Temple's bound with a proved gap for isoindole in the Hubbard model

The molecule is C₈H₇N, with the SMILES c1ccc2c[nH]cc2c1. Its nine heavy atoms, numbered in that order, have one π orbital each, and the 10 bonds are 1–2–…–9, 1–9 and 4–8. The Hamiltonian is H = −t Σ hᵢⱼ + Σ εᵢnᵢ + U Σ nᵢ↑nᵢ↓, where hᵢⱼ = Σσ (c†ᵢσ cⱼσ + h.c.) hops along a bond. Here t = 1 and U = 0.5, so energies are in units of t. The site energy εᵢ is −1.75 on nitrogen 6, and 0 elsewhere.

With 10 π electrons and total spin 0, this finite lattice model has 5,292 multiplets, with energies E₀ ≤ E₁ ≤ …. We bound E₀ from both sides, using only products of the Hamiltonian with vectors.

Bounds are rounded outwards: lower ones (including Temple's ρ) down, and upper ones (the mean energies) up. Differences and percentages come from the printed numbers.

Temple's inequality says that a state with mean energy m and variance σ² gives E₀ ≥ m − σ²/(ρ − m), provided that m < ρ ≤ E₁. It follows from ⟨(H − E₀)(H − ρ)⟩ ≥ 0. A Ritz value for E₁ is an upper bound, so it can't serve as ρ. But the repulsion is positive, so no level Eⱼ falls as U grows, with the site energies held fixed, and at U = 0 all are known. The Hückel levels are −2.7566, −1.9592, −1.1935, −1.1103, −0.2950, 0.6936, 1.2950, 1.3825 and 2.1935. Listing their occupations from the lowest up, the free singlets begin:

level | occupations | energy
E₀ | 22222 | −14.6292
E₁ | 222211 | −13.6406
E₂ | 2222101 | −13.0392
E₃ | 22221001 | −12.9517
E₄ | 222121 | −12.8253
E₅ | 221221 | −12.7421
E₆ | 222202 | −12.6520
E₇ | 2221201 | −12.2239

The free E₁ gives ρ = −13.641, but at U = 0.5 the best trial state has m = −13.2382888, which is above it. So start from E₇ ≥ −12.224 and raise U in steps, with the start and the steps planned from the numerical low spectrum up to the final U. Eⱼ ≥ x means that at most j levels lie below x, so finding i of them in a window under x leaves at most j − i below the window, there and at all larger U. Residuals verify each value to 10⁻⁴ (0.02 s in all, without the planning).

U | known | eigenvalues found below that | conclusion
0.1 | E₇ ≥ −12.224 | −12.3563, −12.4409, −12.5372, −12.6500, −12.7467 | E₂ ≥ −12.747
0.25 | E₂ ≥ −12.747 | −12.89391 | E₁ ≥ −12.895

So ρ = −12.895 is valid at U = 0.5, whereas such a chain from E₂ is estimated to end near −13.19. The trial states are Lanczos vectors grown from the free ground singlet, which has Σ⟨nᵢ↑nᵢ↓⟩ = 2×0.2679 + 2×0.2551 + 2×0.2897 + 2×0.2817 + 0.6668 = 2.8556, and so m ≈ −14.6292 + 0.5×2.8556. The tridiagonal matrix begins with −13.20, −7.69, −7.23, −4.70, −4.15 on its diagonal and 0.43, 1.70, 2.64, 3.92 beside it. Lehmann's bound is Temple's for the vector of the same Krylov space that makes it highest. Widths are shares of the 0.0373 that m gains in all.

Lanczos steps | m ≥ E₀ | σ² | ρ − m | Temple | width | Lehmann | width
0 | −13.201 | 0.183 | 0.306 | −13.80 | 1606% | −13.80 | 1606%
1 | −13.2343 | 0.0172 | 0.3393 | −13.285 | 136% | −13.281 | 125%
2 | −13.2375 | 0.00395 | 0.3425 | −13.250 | 34% | −13.2466 | 24%
3 | −13.2380 | 0.00114 | 0.3430 | −13.2414 | 9.1% | −13.2405 | 6.7%
4 | −13.23822 | 0.000373 | 0.34322 | −13.2394 | 3.2% | −13.23896 | 2.0%
6 | −13.238282 | 0.000044 | 0.343282 | −13.23842 | 0.37% | −13.238369 | 0.23%
8 | −13.2382888 | 0.0000042 | 0.3432888 | −13.238302 | 0.035% | −13.238298 | 0.025%

Taking E₀ ≈ −13.2382888, after one step the upper bound is off by 0.0040 and Temple's by 0.047. The inequality allows the admixed states to sit at ρ, 0.343 above E₀, while their typical excitation energy σ²/(m − E₀) is 0.0172/0.0040 ≈ 4.3. The numerical E₁ ≈ −12.167 in place of ρ would narrow Temple's last bracket by a factor of 3.12. Temple's last bound is −13.238302, and Lehmann's best gives −13.238298 ≤ E₀ ≤ −13.2382888. This singlet is nondegenerate, with the next at least 0.3432888 higher.